Partition function of an Ising antiferromagnet on a wheel of 8 spokes

Spins σ = ±1 on sites a to i have H = −ΣJσσ′ over 16 bonds.
J = −1: ab, ac, ad, ae, af, ag, ah, ai, bc, bi, cd, de, ef, fg, gh, hi
Bound ln Z at kT = 2.

Bounds are rounded outwards (lower ones down, upper ones up), and the gaps between them come from the printed numbers.

As a trial state, keep only the tree ai, bc, bi, cd, de, ef, fg, gh. Correlations multiply along it, with t = tanh(1/2) = 0.4621, so the other bonds' J⟨σσ⟩ are: ab via i, −t²; ac via ib, t³; ad via ibc, −t⁴; ae via ibcd, t⁵; af via ibcde, −t⁶; ag via ibcdef, t⁷; ah via ibcdefg, −t⁸; hi via gfedcb, t⁷. Gibbs–Bogoliubov adds (−t² + t³ − t⁴ + t⁵ − t⁶ + 2t⁷ − t⁸)/T to 9 ln 2 + 8 ln cosh(1/2), so ln Z ≥ 7.128. Retuning the tree's correlations gives 7.144, with ai moving most, to −0.36.

If a random tree contains each bond with probability ρ, then H is the mean of tree models with couplings J/ρ, and convexity bounds ln Z from above. With the two trees
ab, af, ah, ai, cd, de, ef, gh
ac, ad, ae, ag, bc, bi, fg, hi
equally likely, ln Z ≤ 9 ln 2 + 8 ln cosh(1) ≤ 9.709. Over all 2,205 spanning trees, ρ is the effective resistance: 47/105 on ab, ac, ad, ae, af, ag, ah, ai; 58/105 on bc, bi, cd, de, ef, fg, gh, hi. That gives 9.728.

Any n sites can hold Σρ ≤ n − 1, and within that limit the best ρ evens out |J|/ρ. The densest part is the whole graph, with Σ|J| = 16 for eight tree bonds. So ln Z ≤ 9 ln 2 + 8 ln cosh(1) ≤ 9.709, whatever the signs.

Splitting Z by the relative signs of some spins merges them into one, which feels the sum of their fields. Each line bounds one branch's ln Z with its own best ρ, after any constant ΣJσσ′/T among the merged spins.
a = b: field −2c − d − e − f − g − h − 2i; −1/2 + 8 ln 2 + 7 ln cosh(15/14) ≤ 8.4697
a = −b: field −d − e − f − g − h; 1/2 + 8 ln 2 + 5 ln cosh(9/10) + 2 ln cosh(1/2) ≤ 8.0846
a = b = f: field −2c − d − 2e − 2g − h − 2i; −1 + 7 ln 2 + 6 ln cosh(7/6) ≤ 7.2485
a = b = −f: field −2c − d − h − 2i; 7 ln 2 + 4 ln cosh(1) + 2 ln cosh(1/2) ≤ 6.8274
a = −b = f: field −d − 2e − 2g − h; 7 ln 2 + 4 ln cosh(1) + 2 ln cosh(1/2) ≤ 6.8274
a = −b = −f: field −d − h; 1 + 7 ln 2 + 6 ln cosh(1/2) ≤ 6.5728
a = b = f = d: field −3c − 3e − 2g − h − 2i; −3/2 + 6 ln 2 + 2 ln cosh(3/2) + 3 ln cosh(7/6) ≤ 6.068
a = b = f = −d: field −c − e − 2g − h − 2i; −1/2 + 6 ln 2 + 3 ln cosh(7/6) + 2 ln cosh(1/2) ≤ 5.598
a = b = −f = d: field −3c − e − h − 2i; −1/2 + 6 ln 2 + ln cosh(3/2) + 2 ln cosh(1) + 2 ln cosh(1/2) ≤ 5.623
a = b = −f = −d: field −c + e − h − 2i; 1/2 + 6 ln 2 + 2 ln cosh(1) + 3 ln cosh(1/2) ≤ 5.887
a = −b = f = d: field −c − 3e − 2g − h; −1/2 + 6 ln 2 + ln cosh(3/2) + 2 ln cosh(1) + 2 ln cosh(1/2) ≤ 5.623
a = −b = f = −d: field c − e − 2g − h; 1/2 + 6 ln 2 + 2 ln cosh(1) + 3 ln cosh(1/2) ≤ 5.887
a = −b = −f = d: field −c − e − h; 1/2 + 6 ln 2 + 5 ln cosh(1/2) ≤ 5.260
a = −b = −f = −d: field c + e − h; 3/2 + 6 ln 2 + 5 ln cosh(1/2) ≤ 6.260
The table sums Z over these branches and those of further splits, giving each its own retuned tree for the lower bound. The spins are picked greedily for the upper bound, in an untimed search. Gaps are relative to ln Z − 9 ln 2, which by enumeration is 1.335.
spins merged | ln Z ≥ | ln Z ≤ | gap | time
ab | 7.331 | 8.989 | 124% | 0.07 s
abf | 7.506 | 8.286 | 58% | 0.09 s
abfd | 7.539 | 7.898 | 27% | 0.1 s
abfdh | 7.572 | 7.573 | 0.075% | 0.03 s

Of eight rings of 3 bonds, all are frustrated; of eight rings of 4 bonds, none is frustrated. Enumeration gives the levels −8 (×4), −6 (×32), −4 (×88), −2 (×112), … and ln Z = 7.573. Bethe's choice ρ = 1 gives 8.160, which the bounds already show to be too high. At other temperatures, without branching, ln Z is bounded as follows.
T | tree ≥ | exact | reweighted ≤
8 | 6.29 | 6.35 | 6.49
4 | 6.47 | 6.64 | 7.20
1 | 9.61 | 10.33 | 16.84
1/2 | 17.38 | 17.53 | 32.70